Second-order bounds on the dipole moment μ_z of 2-aminothiazole

2-Aminothiazole, C₃H₄N₂S, has the SMILES Nc1nccs1, whose order numbers its heavy atoms. It is held planar, with these (y, z) in Å: N1 (0.10, 2.07), C2 (0.07, 0.70), N3 (−1.05, 0.02), C4 (−0.77, −1.33), C5 (0.55, −1.67), S6 (1.50, −0.25), H on N1 (−0.78, 2.56), H on N1 (0.96, 2.59). The other hydrogens lie on the outer bisectors, with C–H = 1.09 Å. Ĥ is the Coulomb Hamiltonian of 8 π electrons (44 more are frozen) in 6 orbitals: π₁² π₂² π₃² π₄² of Hartree–Fock (RHF) in cc-pVDZ, and the 2 virtual π combinations closest to the STO-3G space. Its rounded integrals define a finite-basis problem, not the continuum one. Energies are in Eh, with totals counted from E(RHF) = −622.361 Eh. The Fock levels are π₁ −0.580 (31% on C2), π₂ −0.462 (53% on N1), π₃ −0.381 (53% on S6), π₄ −0.297 (33% on C5), π₅ 0.242 (38% on C2) and π₆ 0.346 (37% on C4). Percentages are uncertified weights of orbitals on atoms and, below, of vectors in excitations i → a of the RHF determinant (only the largest are listed).

ψ is the lowest of 105 ¹A′ states (in Cs), and A is the dipole moment μ_z, Σqz over all charges q, about the centre of nuclear charge (in D). Operators are projected on these states. Enclose ⟨A⟩ in ψ with a width quadratic in the error of the trial states φ: the normalized Møller–Plesset wavefunctions through a given order. A sharp floor under the second level may be used. Bounds are rounded outwards. Widths are taken from the printed bounds; other table entries, intermediate steps and diagnostics use unrounded values.

As exceptions, shares of the width and ratios quoted in the text come from the printed numbers. The bound s on the sine of φ's angle to ψ is rounded up.

The one-electron matrix of A has the rounded eigenvalues −10.24, −3.53, −0.36, 0.88, 6.21, 7.76, and the frozen electrons add 6.69. Filling the unrounded ones from either end with 4 pairs gives A₋ = −19.8 ≤ A ≤ A₊ = 35.7. The second ¹A′ level (27% π₄ → π₆), rounded down, is β = 0.281. A verified Cholesky factorization of Ĥ − β plus a rank-one term proves that only ψ lies below it (this step needs the whole matrix, and is not timed below). Let E and a be the means in φ, r = (Ĥ − E)φ, σ = ‖r‖ and f = (A − a)φ. By Temple and Eckart, the sine of φ's angle to ψ is at most s = σ/√(σ² + (β − E)²).

For x ⊥ φ, subtracting [Ĥ, |x⟩⟨φ| − |φ⟩⟨x|] from A leaves ⟨A⟩ unchanged since ψ is an eigenstate (the hypervirial theorem). In φ, the mean becomes a′ = a − 2⟨r, x⟩ and the spread ρ = ‖f − Kx‖, where K is Ĥ − E projected off φ. Splitting ψ along and across φ then puts ⟨A⟩ between a′ ∓ 2sρ + s²(A∓ − a′ ∓ 2σ‖x‖), and solving Kx ≈ f removes the term linear in s.

Order 3 has E = −0.0442 and σ = 0.01855, so s = 0.01855/√(0.01855² + 0.3252²) ≈ 0.0570. It has a = 1.087, ‖f‖ = 4.940 and ⟨r, f⟩ = 0.0153. On f, K has mean 0.39173 and root mean square 0.40148, so the best multiple is x = (0.39173/0.40148²) f = 2.43 f, with ρ = 4.940×√(1 − (0.39173/0.40148)²) ≈ 1.1. With x minimizing ρ among m vectors f, Kf, …:
m | ms | ρ | ‖x‖ | a′ | 2sρ | lower | upper
0 | – | 4.94 | 0 | 1.087 | 0.563 | 0.4 | 1.8
1 | 0.2 | 1.08 | 12.0 | 1.012 | 0.123 | 0.82 | 1.25
2 | 0.7 | 0.504 | 12.8 | 0.992 | 0.0575 | 0.86 | 1.17
4 | 1 | 0.0901 | 13.2 | 0.980 | 0.0103 | 0.90 | 1.11
8 | 2 | 0.00409 | 13.2 | 0.980 | 0.000466 | 0.91 | 1.10
16 | 2 | 1.26×10⁻⁵ | 13.2 | 0.980 | 1.44×10⁻⁶ | 0.91 | 1.10

At m = 4 the bounds are 0.980 − 0.0103 − 0.00324×(20.78 + 0.49) and 0.980 + 0.0103 + 0.00324×(34.72 + 0.49). The two terms in ρ are then 9.8% of the width, against 80% at m = 0. The last x is 61% π₄ → π₅, 14% π₃ → π₅ and 5.7% π₃ → π₆, and its largest contributions to a′ − a are −0.041 (π₄ → π₅), −0.024 (π₃ → π₅) and −0.013 (π₁ π₄ → π₅ π₆).

Diagonalization gives 0.97981, from which these errors are counted. Each row uses the first m within 15% of its best width, and the last column divides its width by 0.279, the distance from RHF's 1.259 to the uncertified true 0.980 (A₋ or A₊ marks a bound no better than that):
φ | dimension | σ | s | error of a | of the last a′ | width at m = 0 | m used | lower | upper | relative width
RHF | 1 | 0.195 | 0.570 | 0.28 | −0.0093 | 31 | 2 | −9 | 16 | 90
order 1 | 45 | 0.0775 | 0.238 | 0.26 | −0.0013 | 8.0 | 4 | −0.4 | 3.2 | 13
order 2 | 105 | 0.0369 | 0.114 | 0.18 | −0.00037 | 3.1 | 4 | 0.67 | 1.47 | 2.9
order 3 | 105 | 0.0185 | 0.0570 | 0.11 | 1.9×10⁻⁶ | 1.4 | 4 | 0.90 | 1.11 | 0.75
order 4 | 105 | 0.00951 | 0.0292 | 0.058 | 3.3×10⁻⁵ | 0.63 | 8 | 0.961 | 1.010 | 0.18
order 6 | 105 | 0.00248 | 0.00761 | 0.014 | 5.5×10⁻⁶ | 0.17 | 8 | 0.9785 | 0.9819 | 0.012
order 8 | 105 | 0.000601 | 0.00185 | 0.0026 | 5.0×10⁻⁷ | 0.037 | 8 | 0.97973 | 0.97995 | 0.00079

From order 1 to order 8, s falls 130-fold, the plain width 220-fold and the corrected one 16000-fold. The RHF value, 1.258967, is first excluded by order 3, and order 8 proves that correlation in this space lowers ⟨A⟩ by 0.27901 to 0.27924 D. ⟨A⟩ is positive, as order 2 is the first to prove. Of the uncertified shift, −0.279, changes of occupation (chiefly π₁ −0.019, π₃ −0.019, π₄ −0.057, π₅ +0.060 and π₆ +0.051) supply 0.161. The other −0.440 is off-diagonal, A_pq times the density matrix, with its largest terms from π₂–π₄ (2×5.71×(−0.0210) ≈ −0.24), π₄–π₅ (2×2.90×(−0.0293) ≈ −0.17) and π₁–π₂ (2×5.30×(−0.00796) ≈ −0.084).

Changing N1–C2 from 1.37 Å (moving its two sides rigidly), with new orbitals, order 8 gives:
N1–C2 | RHF | range | s | m | ρ | a′ | lower | upper
1.20 Å | 2.35 | [−19.8, 34.1] | 0.0015 | 8 | 0.0026 | 2.11999 | 2.11993 | 2.12007
1.50 Å | 0.55 | [−19.9, 36.9] | 0.0021 | 8 | 0.0033 | 0.27146 | 0.27136 | 0.27163
1.60 Å | 0.09 | [−20, 37.8] | 0.0021 | 8 | 0.0035 | −0.17483 | −0.17494 | −0.17465

So ⟨A⟩ falls at each step from 1.20 Å to 1.60 Å, and it has opposite signs at 1.50 Å and 1.60 Å.